A moment hierarchy for spins 3/2 on a polyhedron of 24 triangles and 6 quadrilaterals

All 20 sites have spin s = 3/2. H = Σ J Sᵢ·Sⱼ over 48 bonds:
J = 1 on the path 1–2–…–20, 1–4, 1–6, 2–7, 2–17, 2–20, 3–12, 3–20, 4–11, 4–12, 5–9, 5–11, 6–8, 6–9, 7–17, 8–15, 8–16, 8–17, 9–11, 9–15, 10–13, 10–15, 11–13, 12–19, 12–20, 13–19, 14–18, 16–18, 17–20, 18–20
It has 1.1×10¹² states and 12 site symmetries. Enclose its ground-state energy E₀.

Bounds are rounded outwards (lower ones down, upper ones up). Gaps and percentages come from the printed bounds.

Luttinger–Tisza. As a matrix, J + diag(μ) ⪰ 0 for μ = 2.56 on {1,14}, 2.94 on {2,4,6,13,15,18}, 2.3 on {3,5,7,10,16,19} and 2.28 on {8,9,11,12,17,20}. Then H + ½Σ μSᵢ² is a sum of squares, and E₀ ≥ −½Σ μ s(s+1) = −½(2×2.56×3.75 + 6×2.94×3.75 + 6×2.3×3.75 + 6×2.28×3.75) ≥ −94.200. With s² instead, unentangled states have ⟨H⟩ ≥ −56.520.

Or split H into solvable pieces and their symmetry images, and add up the minima. S(A) sums the spins on the sites A:
  0.5 S₁·S(2,4,6) ≥ −0.5×(3/2)×(9/2 + 1) = −4.125; likewise S₁₄·S(13,15,18)
  0.5 S₂·S(1,3,7) ≥ −0.5×(3/2)×(9/2 + 1) = −4.125 [6 images]
  0.25 S(2,3,20)² ≥ 0.25×(1/2)×(3/2) = 0.1875 [12 images]
  0.25 S(2,17,20)² ≥ 0.25×(1/2)×(3/2) = 0.1875; likewise S(4,11,12)², S(6,8,9)², S(8,9,15)², S(11,12,13)² and S(17,18,20)²
  0.25 S(3,12,20)² ≥ 0.25×(1/2)×(3/2) = 0.1875; likewise S(5,9,11)², S(7,8,17)², S(8,16,17)², S(9,10,11)² and S(12,19,20)²
Pairs in several pieces get their full J: 2×0.5 = 1 on 1–2, 2–3, 2–17, 3–12, 8–9, 8–17 (and pairs equivalent by symmetry). Subtract the squares' s(s+1) terms, 18×3.75 = 67.5. So E₀ ≥ −2×4.125 − 6×4.125 + 12×0.1875 + 6×0.1875 + 6×0.1875 − 67.5 = −96. Luttinger–Tisza's optimum would make 0.5 S₁·S(2,4,6) ≈ −4.80, below its minimum.

Matrix-product states of spin 0 keeping 10, 30, 100 and 300 multiplets (82 s) certify E₀ ≤ −65.547, −67.298, −68.309 and −68.696. From below, minimize ⟨H⟩ over moments that obey ⟨O†O⟩ ≥ 0 for O in a growing span of operators, and two commutator conditions that any ground state meets. Quadratics are Sᵢ·Sⱼ, Sᵢ×Sⱼ and the symmetric traceless tensors SᵢᵃSⱼᵇ (also with i = j). Gaps are relative to the best trial energy, −68.696:
  the identity and the 20 spins, which is Luttinger–Tisza with the best μ (26 moments, <0.1 s): E₀ ≥ −94.179, gap 37%
  + quadratics on the 48 bonds (403 moments, 0.3 s): E₀ ≥ −73.281, gap 6.7%
  + quadratics on 126 pairs within distance 2 (1467 moments, 4 s): E₀ ≥ −72.147, gap 5.0%
  + quadratics on all 190 pairs (1687 moments, 9 s): E₀ ≥ −71.941, gap 4.7%
  + ⟨[H, Sᵢ·Sⱼ×Sₖ]⟩ = 0 (1687 moments, 11 s): E₀ ≥ −71.856, gap 4.6%
  + ⟨[O†, [H, O]]⟩ ≥ 0 (1687 moments, 25 s): E₀ ≥ −71.539, gap 4.1%
So −3.5770 ≤ E₀/20 ≤ −3.4348. Entanglement gains at least −56.52 + 68.696 = 12.176, and the enclosure's width, 2.843, is 23% of that.

The quadratics gain 22.238 in reaching −71.941. That bound falls to −74.902 (13% of the gain lost) without Sᵢ·Sⱼ, falls to −87.432 (70% of the gain lost) without Sᵢ×Sⱼ and falls to −71.951 (under 1% of the gain lost) without the tensors.

Uncertified mean ⟨Sᵢ·Sⱼ⟩ in the last relaxation (trial state in brackets), for 61 of the 190 pairs:
  distance 1: −2.46 (−2.54) on 6 pairs like 1–2, −2.20 (−2.43) on 12 pairs like 2–3, −0.50 (−0.24) on 12 pairs like 2–17, −1.17 (−0.67) on 12 pairs like 3–12, −2.26 (−2.59) on 3 pairs like 8–9, −1.15 (−1.87) on 3 pairs like 8–17
  distance 2: 1.59 (1.89) on 6 pairs like 1–3
  distance 3: −0.45 (−1.49) on 6 pairs like 1–10
  distance 4: −0.45 (−1.59) on 1–14
The pieces' gap of 40% arises as the trial state's unrounded correlations give 0.5 S₁·S(2,4,6) ≈ −3.81 against −4.125, 0.5 S₂·S(1,3,7) ≈ −3.70 against −4.125, 0.25 S(2,3,20)² ≈ 1.14 against 0.1875, 0.25 S(2,17,20)² ≈ 1.3 against 0.1875 and 0.25 S(3,12,20)² ≈ 1.2 against 0.1875.

With ⟨H⟩ at most the trial energy, quadratics and commutators certify that in any ground state ⟨Sᵢ·Sⱼ⟩, averaged over the 12 pairs like 2–17, is in [−1.42, 0.33], which leaves its sign open. Likewise S(S+1) ≤ 27, so the total spin is at most 4.